Density-matrix bounds for HBeAsH₂ as the orbital space grows

The model geometry is Cs, with these bond lengths in Å: Be–As 2.15; Be–H1 1.34; As–H2, As–H3 1.51. Angles: As–Be–H1 180°, H2–As–Be 90°, H2–As–H3 93°. H(M) is the Coulomb Hamiltonian of 10 electrons in the 5 highest filled orbitals of restricted Hartree–Fock/cc-pVDZ and the first M − 5 of their MP2 natural virtual orbitals, with 15 inner orbitals (11 a′, 4 a″) kept full. This finite model is defined by its integrals in double precision, and its lower bounds say nothing about the continuum.

Orbitals (Cs labels; main atomic weights; outer means beyond the valence shells):
1 (a′): σ(Be–As, As–H); As 4s 64%, H2/H3 1s 27%
2 (a″): σ(As–H); H2/H3 1s 54%, As 4p 45%
3 (a′): σ(Be–H1); H1 1s 59%, Be 2s 31%
4 (a′): σ(Be–As, Be–H, As–H); As 4p 56%, H2/H3 1s 19%
5 (a′): on As; As 4p 78%
6 (a′): σ*(Be–As, As–H); As 4p 34%, H2/H3 1s 23%, Be 2p 14%, non-valence 11%
7 (a″): σ*(As–H); As 4p 52%, H2/H3 1s 42%
8 (a′): partly outer
9 (a″): partly outer As d
10 (a′): σ*(Be–As, Be–H, As–H); Be 2s 32%, H2/H3 1s 18%, As 4p 15%
11 (a′): outer As d

E(M) is its lowest singlet eigenvalue, in millihartree (mEh) from the Hartree–Fock determinant Φ, at −2250.5416 hartree. How tight are the lower bounds at M = 7, 8, 9, 10 and 11, and does a bound for one space hold in the next?

Energy bounds are rounded outwards (lower ones down, upper ones up), and the tabulated MP2, CCSD and CCSD(T) energies towards E. The gaps and percentages that follow come from the printed numbers.

⟨H⟩ is linear in the one- and two-electron density matrices (the moments), so its minimum under conditions that every state obeys is a lower bound, here certified in interval arithmetic. The minimizing moments are called the optimum. With annihilators a, occupations n = a†a and their total N, ⟨B†B⟩ ≥ 0 for any linear combination B of monomials aa (D), a†a† (Q) or a†a (G). For aaa (T1) or a†aa (T2), the three-electron terms cancel in ⟨B†B + BB†⟩ ≥ 0. The moments are spin-invariant, and obey the sum rules ⟨X(N − 10)⟩ = ⟨XS_z⟩ = 0 for X = 1 or a†a.

The MP2 occupations of orbitals 6 to 11 are 0.024, 0.024, 0.015, 0.014, 0.013, 0.0093. Full CI gives the trial states Ψ, which are numerically exact.
M | determinants | totally symmetric singlet functions | distinct moments | E ≤
7 | C(7,5)² = 441 | 106 | 365 | −26.8072
8 | C(8,5)² = 3,136 | 616 | 616 | −41.4307
9 | C(9,5)² = 15,876 | 2,688 | 918 | −57.172
10 | C(10,5)² = 63,504 | 9,800 | 1,391 | −69.46
11 | C(11,5)² = 213,444 | 30,744 | 2,041 | −82.66

Lower bounds, each with its gap over the correlation energy −E(M) and its seconds (– was not run):
M | DQ | DQG | DQG+T1 | DQG+T1+T2
7 | −42.96 (60%, 0.08) | −27.843 (3.9%, 0.2) | −27.293 (1.8%, 0.3) | −26.8145 (0.027%, 2.2)
8 | −154.4 (273%, 0.2) | −49.18 (19%, 0.4) | −43.95 (6.1%, 0.8) | −41.5505 (0.29%, 6.2)
9 | −277 (385%, 0.4) | −71.87 (26%, 0.7) | −61.77 (8.0%, 2.0) | −57.464 (0.51%, 19)
10 | −376 (441%, 1.2) | −91.2 (31%, 1.4) | −77.33 (11%, 4.1) | –
11 | −544 (558%, 2.7) | −111.7 (35%, 3.5) | −94.02 (14%, 11) | –

At M = 7 (moments are uncertified), the DQG optimum violates T1, for example on orbitals 2 [σ(As–H)], 4 [σ(Be–As, Be–H, As–H)], 5 [on As], 6 [σ*(Be–As, As–H)] and 7 [σ*(As–H)]. Take B₁ = a₅↑a₄↓a₂↑, B₂ = a₅↑a₄↑a₂↓ and B₃ = a₇↑a₆↓a₅↑ (braces are anticommutators).
rounded mean of | Ψ | DQG
{B₁†, B₁} = n₂↑n₄↓n₅↑ + (1−n₂↑)(1−n₄↓)(1−n₅↑) = 1 − n₂↑ − n₄↓ − n₅↑ + n₂↑n₄↓ + n₂↑n₅↑ + n₄↓n₅↑ | 0.9780 | 0.9797
{B₂†, B₂} = n₂↓n₄↑n₅↑ + (1−n₂↓)(1−n₄↑)(1−n₅↑) | 0.9774 | 0.9783
{B₃†, B₃} = n₅↑n₆↓n₇↑ + (1−n₅↑)(1−n₆↓)(1−n₇↑) | 0.0032 | 0.0026
{B₁†, B₂} = [n₅↑ + (1−n₅↑)]a†₂↑a†₄↓a₄↑a₂↓ = a†₂↑a†₄↓a₄↑a₂↓ | −0.0028 | −0.0032
{B₁†, B₃} = [n₅↑ + (1−n₅↑)]a†₂↑a†₄↓a₇↑a₆↓ = a†₂↑a†₄↓a₇↑a₆↓ | 0.0371 | 0.0394
{B₂†, B₃} = [n₅↑ + (1−n₅↑)]a†₂↓a†₄↑a₇↑a₆↓ = a†₂↓a†₄↑a₇↑a₆↓ | −0.0365 | −0.0408
For B = B₁ − B₂ − 19B₃, the last column gives ⟨B†B + BB†⟩ = 0.9797 + 0.9783 + 361×0.0026 + 2×0.0032 − 38×0.0394 − 38×0.0408 = −0.1446, against 0.3194 in Ψ. Alone, this 3×3 block gives E ≥ −27.816, closing 2.6% of the gap.

At M = 7, the DQG optimum violates T2, for example on orbitals 4 [σ(Be–As, Be–H, As–H)], 5 [on As] and 7 [σ*(As–H)]. Take B₁ = a†₇↓a₅↑a₄↑ and B₂ = a†₅↓a₇↑a₅↑.
rounded mean of | Ψ | DQG
{B₁†, B₁} = n₄↑n₅↑(1−n₇↓) + (1−n₄↑)(1−n₅↑)n₇↓ = n₇↓ + n₄↑n₅↑ − n₄↑n₇↓ − n₅↑n₇↓ | 0.9761 | 0.9777
{B₂†, B₂} = n₅↑(1−n₅↓)n₇↑ + (1−n₅↑)n₅↓(1−n₇↑) | 0.0013 | 0.0006
{B₁†, B₂} = [n₅↑ + (1−n₅↑)]a†₄↑a†₅↓a₇↓a₇↑ = a†₄↑a†₅↓a₇↓a₇↑ | −0.0270 | −0.0339
In the last column the cross term's size exceeds the Cauchy–Schwarz limit √(0.9777×0.0006) = 0.0242. For B = B₁ + 20B₂, ⟨B†B + BB†⟩ = 0.9777 + 400×0.0006 − 40×0.0339 = −0.1383, against 0.4161 in Ψ. Alone, this 2×2 block gives E ≥ −27.782, closing 5.9% of the gap.

At M = 8, the DQG optimum violates T1, for example on orbitals 5 [on As], 6 [σ*(Be–As, As–H)] and 8 [partly outer]. For B = a₈↑a₆↑a₅↑, {B†, B} = n₅↑n₆↑n₈↑ + (1−n₅↑)(1−n₆↑)(1−n₈↑) = 1 − n₅↑ − n₆↑ − n₈↑ + n₅↑n₆↑ + n₅↑n₈↑ + n₆↑n₈↑ has the mean 0.0016 in Ψ, but −0.0011 in that optimum. Alone, this inequality gives E ≥ −49.13, closing 0.6% of the gap.

At M = 8, the DQG optimum violates T2, for example on orbitals 2 [σ(As–H)], 4 [σ(Be–As, Be–H, As–H)], 6 [σ*(Be–As, As–H)] and 7 [σ*(As–H)]. Take B₁ = a†₆↓a₇↑a₄↑ and B₂ = a†₇↓a₇↑a₂↑.
rounded mean of | Ψ | DQG
{B₁†, B₁} = n₄↑(1−n₆↓)n₇↑ + (1−n₄↑)n₆↓(1−n₇↑) = n₆↓ − n₄↑n₆↓ + n₄↑n₇↑ − n₆↓n₇↑ | 0.0098 | 0.0062
{B₂†, B₂} = n₂↑n₇↑(1−n₇↓) + (1−n₂↑)(1−n₇↑)n₇↓ | 0.0033 | 0.0007
{B₁†, B₂} = −[n₇↑ + (1−n₇↑)]a†₄↑a†₇↓a₆↓a₂↑ = −a†₄↑a†₇↓a₆↓a₂↑ | 0.0037 | 0.0050
In the last column the cross term's size exceeds the Cauchy–Schwarz limit √(0.0062×0.0007) = 0.0021. For B = B₁ − B₂, ⟨B†B + BB†⟩ = 0.0062 + 0.0007 − 2×0.0050 = −0.0031, against 0.0057 in Ψ. Alone, this 2×2 block gives E ≥ −48.97, closing 2.7% of the gap.

The best bounds enclose the fall in E at each step. The last two columns name the first trial state that lies below the smaller space's lower bound.
step | at least | at most | undercuts DQG | undercuts DQ
7 → 8 | −26.8145 − (−41.4307) = 14.6162 | −26.8072 − (−41.5505) = 14.7433 | M = 8 | M = 9
8 → 9 | −41.5505 − (−57.172) = 15.6215 | −41.4307 − (−57.464) = 16.0333 | M = 9 | none here
9 → 10 | −57.464 − (−69.46) = 11.996 | −57.172 − (−77.33) = 20.158 | M = 11 | none here
10 → 11 | −77.33 − (−82.66) = 5.33 | −69.46 − (−94.02) = 24.56 | none here | none here
So a bound does not carry over: the best one for M = 7, 8, 9 or 10 is provably false in the next space.

Floating-point approximations, and the side of E(M) on which the bounds put them:
M | MP2 | CCSD | CCSD(T)
7 | −18.4 above | −26.767 above | −26.7956 above
8 | −30.9 above | −41.04 above | −41.307 above
9 | −44.7 above | −56.43 above | −56.96 above
10 | −53.5 above | −68.48 above | −69.20 above
11 | −66.3 above | −81.24 above | −82.32 above
With all 36 virtual orbitals, MP2 gives −155.9.